A stack of five layers of electrons and holes

Fermions with the Coulomb interaction fill parallel planes, each with density 1/(πr_s²) and a neutralizing background in that plane, with no tunnelling. In Hartree units, we bound the ground-state energy per particle, ε, for d = 1, 1.5 and 4.

Layer | Height z | Charge | r_s | Flavours | Principal masses
1 | 0 | −1 | 1.5 | 2 | 1
2 | d | 1 | 1.5 | 4 | 0.5
3 | 2d | −1 | 3 | 1 | 1, 5
4 | 4d | 1 | 2 | 4 | 5, 45
5 | 5d | 1 | 2 | 4 | 1

Bounds on ε are rounded outwards (lower ones down, upper ones up). Gaps and the trial's gain come from the printed numbers.

A layer with ν flavours has kinetic energy at least t = 1/(ν m r_s²), and its Fermi sea has the exchange energy −8/(3π√ν r_s), with m the masses' geometric mean and exchange reduced by the ellipse. From above, each layer is independently a sea, a polarized sea or a crystal (a polarized determinant of Gaussians on a triangular lattice). Let x be its share of the particles.

Layer | Share x | t | Exchange | Best state | Kinetic | Potential
1 | 16/54 | 0.2222 | −0.400 | sea | 0.2222 | −0.4001
2 | 16/54 | 0.2222 | −0.283 | sea | 0.2222 | −0.2829
3 | 4/54 | 0.0497 | −0.272 | sea | 0.0497 | −0.2719
4 | 9/54 | 0.00417 | −0.197 | crystal | 0.0556 | −0.4970
5 | 9/54 | 0.0625 | −0.212 | polarized | 0.2500 | −0.4244
So Σxt = 0.1465 and ε ≤ −0.189.

From below (Onsager, Lieb–Narnhofer), smear each charge of layer i, and its background, over a ball of radius Rᵢ, and let zᵢⱼ be the layers' distances. By Newton's theorem that can only lower repulsion, and leaves attraction alone if Rᵢ + Rⱼ ≤ zᵢⱼ. The smeared energy is positive, once the self-energies 3x/(5R) are added. A sheet's potential is −2πn|z|, so unsmearing the backgrounds costs xᵢ⟨|zᵢⱼ + h − h′| − zᵢⱼ⟩/r_s,j² for each ordered pair of layers, h and h′ being heights in their balls. Within a layer that's 18xR/(35r_s²). For hollow shells 3/5 and 18/35 become 1/2 and 2/3.

d = 1 | 1 | 2 | 3 | 4 | 5
R | 0.53 | 0.47 | 0.53 | 1.47 | 1.68
R/r_s | 0.35 | 0.31 | 0.18 | 0.74 | 0.84
self-energy | 0.3354 | 0.3783 | 0.0839 | 0.0680 | 0.0595
own background | 0.0359 | 0.0318 | 0.0022 | 0.0315 | 0.0360
Opposite charges about touch for 1–2 (0.53 + 0.47 ≤ 1), 2–3 (0.47 + 0.53 ≤ 1) and 3–4 (0.53 + 1.47 ≤ 2). The overlap 4–5 (1.47 + 1.68 > 1) costs 0.0138. So ε ≥ 0.1465 − 0.9251 − 0.1374 − 0.0138, which certifies −0.930.

d = 1.5 | 1 | 2 | 3 | 4 | 5
R | 0.79 | 0.71 | 0.79 | 1.81 | 1.81
R/r_s | 0.53 | 0.47 | 0.26 | 0.91 | 0.91
self-energy | 0.2250 | 0.2504 | 0.0563 | 0.0552 | 0.0552
own background | 0.0535 | 0.0481 | 0.0033 | 0.0388 | 0.0388
Opposite charges about touch for 1–2 (0.79 + 0.71 ≤ 1.5) and 2–3 (0.71 + 0.79 ≤ 1.5). The overlap 4–5 (1.81 + 1.81 > 1.5) costs 0.0080. So ε ≥ 0.1465 − 0.6421 − 0.1825 − 0.0080, which certifies −0.687.

d = 4 | 1 | 2 | 3 | 4 | 5
R | 1.62 | 1.58 | 2.42 | 2.16 | 2.16
R/r_s | 1.1 | 1.1 | 0.81 | 1.1 | 1.1
self-energy | 0.1097 | 0.1125 | 0.0184 | 0.0463 | 0.0463
own background | 0.1097 | 0.1070 | 0.0102 | 0.0463 | 0.0463
Opposite charges about touch for 2–3 (1.58 + 2.42 ≤ 4). The overlap 4–5 costs less than 0.0001. So ε ≥ 0.1465 − 0.3332 − 0.3195 − 0.0001, which certifies −0.507.

ε ≥ | d = 1 | d = 1.5 | d = 4
equal shells | −0.972 (R = 0.5) | −0.698 (R = 0.75) | −0.542 (R = 1.45)
unequal shells | −0.826 | −0.638 | −0.531
unequal balls | −0.930 | −0.687 | −0.507
best gap/0.336, the trial's gain over Σxt | 190% | 134% | 95%